Anisotropic two-photon Rabi model with a Stark term and a Kerr term: lowest level of a sector

A doublet (σz = ±1, σ₊ = σ₋† = |↑⟩⟨↓|) couples to an untruncated oscillator a. In units of a's quantum,
H = a†a + 0.25σz − 0.5σz a†a + 0.02a†²a² + 0.4(a²σ₊ + a†²σ₋) + 0.3(a†²σ₊ + a²σ₋).
Enclose the lowest energy E among the states that H connects to |1,↓⟩ (one quantum).

Bounds are rounded outwards (lower ones down, upper ones up). Gaps, misses and percentage errors come from the printed numbers.

a²σ₊ annihilates |1,↓⟩, and a†²σ₊ and a†²σ₋ alternately generate |1,↓⟩, |3,↑⟩, |5,↓⟩, |7,↑⟩, |9,↓⟩, …. In this chain d(n) = ⟨n|H|n⟩ and β(n) = ⟨n−1|H|n⟩², counting sites from 0.
|4j+1,↓⟩: d(2j) = (4j+1) − 0.25 + 0.5(4j+1) + 0.02(4j+1)(4j) = 0.32j² + 6.08j + 1.25, β(2j) = 0.16(4j+1)(4j).
|4j+3,↑⟩: d(2j+1) = (4j+3) + 0.25 − 0.5(4j+3) + 0.02(4j+3)(4j+2) = 0.32j² + 2.4j + 1.87, β(2j+1) = 0.09(4j+3)(4j+2).
Thus d = 1.25, 1.87, 7.65, 4.59, 14.69, 7.95, 22.37, 11.95, … and β = 0, 0.54, 3.2, 3.78, 11.52, 9.9, 24.96, 18.9, ….

For any weight q > 0, a link can lower the energy by at most qψ(n)² + (β/q)ψ(n−1)², by a completed square. So H ≥ diag R, with R(n) = d(n) − q(n) − β(n+1)/q(n+1) and q(0) = 0. The weights q(2j) = 4j+1 and q(2j+1) = 0.25(4j+3) give, for n ≥ 1,
R(2j) = 0.32j² + 6.08j + 1.25 − (4j+1) − 0.36(4j+2) = 0.32j² + 0.64j − 0.47,
R(2j+1) = 0.32j² + 2.4j + 1.87 − 0.25(4j+3) − 0.16(4j+4) = 0.32j² + 0.76j + 0.48.
So R = 0.53, 0.48, 0.49, 1.56, 2.09, … and E ≥ R(1) = 0.48.

Now keep sites 0 to 6 exact. For the tail, q(2j) = 1.25(4j+1) and q(2j+1) = 0.5(4j+3) give, for n ≥ 1,
R(2j) = 0.32j² + 6.08j + 1.25 − 1.25(4j+1) − 0.18(4j+2) = 0.32j² + 0.36j − 0.36,
R(2j+1) = 0.32j² + 2.4j + 1.87 − 0.5(4j+3) − 0.128(4j+4) = 0.32j² − 0.112j − 0.142.
Beyond site 6, R(n) ≥ R(7) = 2.402 ≥ x = 0.551, so there the pivots of H − x, eliminated inwards by p(n) = d(n) − x − β(n+1)/p(n+1), are at least q(n). From q(7) = 7.5, rounding down:
p(6): 21.819 − 18.9/7.5 → 19.299
p(5): 7.399 − 24.96/19.299 → 6.105
p(4): 14.139 − 9.9/6.105 → 12.517
p(3): 4.039 − 11.52/12.517 → 3.118
p(2): 7.099 − 3.78/3.118 → 5.886
p(1): 1.319 − 3.2/5.886 → 0.775
p(0): 0.699 − 0.54/0.775 → 0.002
All are positive, so E ≥ 0.551. The state ψ = (50, −47, 14, −9, 2, −1) has Σψ² = 4991 and Σdψ² = 3125 + 4130.83 + 1499.4 + 371.79 + 58.76 + 7.95 = 9193.73, and the links subtract 2(2350√0.54 + 658√3.2 + 126√3.78 + 18√11.52 + 2√9.9) ≥ 6432.6, so ⟨H⟩ ≤ (9193.73 − 6432.6)/4991 ≤ 0.554.

The coupling lowers the level by S = d(0) − E ≈ 0.698. Each row is a separate certificate, whose pivots keep more digits than the worked ones.
last site kept | lower (pivots) | upper (chain cut there) | gap/S | time
1 | 0.06 (tail) | 0.77 | 1.0 | 4 ms
2 | 0.06 (tail) | 0.60 | 0.77 | 3 ms
4 | 0.5520 | 0.5540 | 0.0029 | 4 ms
5 | 0.55221 | 0.55262 | 5.9e-4 | 4 ms
7 | 0.5523022 | 0.5523093 | 1.0e-5 | 5 ms
9 | 0.552304222 | 0.552304300 | 1.1e-7 | 5 ms
(tail): set by the least R further out.

The bound 0.48 misses by 10% of S, of which 63% is ⟨R⟩ − R(1) and 37% the dropped squares. Uncertified, ⟨a†a⟩ ≈ 2.17 and ⟨σz⟩ ≈ −0.075.

Second-order perturbation theory about site 0 gives 1.25 − 0.54/0.62 ≈ 0.379, which is too low by 25% of S. Fourth order adds (0.54/0.62²)(0.54/0.62 − 3.2/6.4) ≈ 0.521, and the sum, 0.900, is too high by 50% of S. Without the odd links (rotating-wave approximation) the lowest level is the unpaired |1,↓⟩, at 1.25, which is too high by 100% of S.

With the couplings scaled by λ, new round weights, and the miss and S taken from each row's upper bound:
λ | bound from the least R | E | its miss/S
0.25 | 1.1750 | [1.1973, 1.1974] | 43%
0.5 | 1.0250 | [1.0541, 1.0542] | 15%
1.5 | −0.900 | [−0.391, −0.390] | 31%
2 | −3.960 | [−2.991, −2.990] | 23%
3 | −19.31 | [−16.81, −16.80] | 14%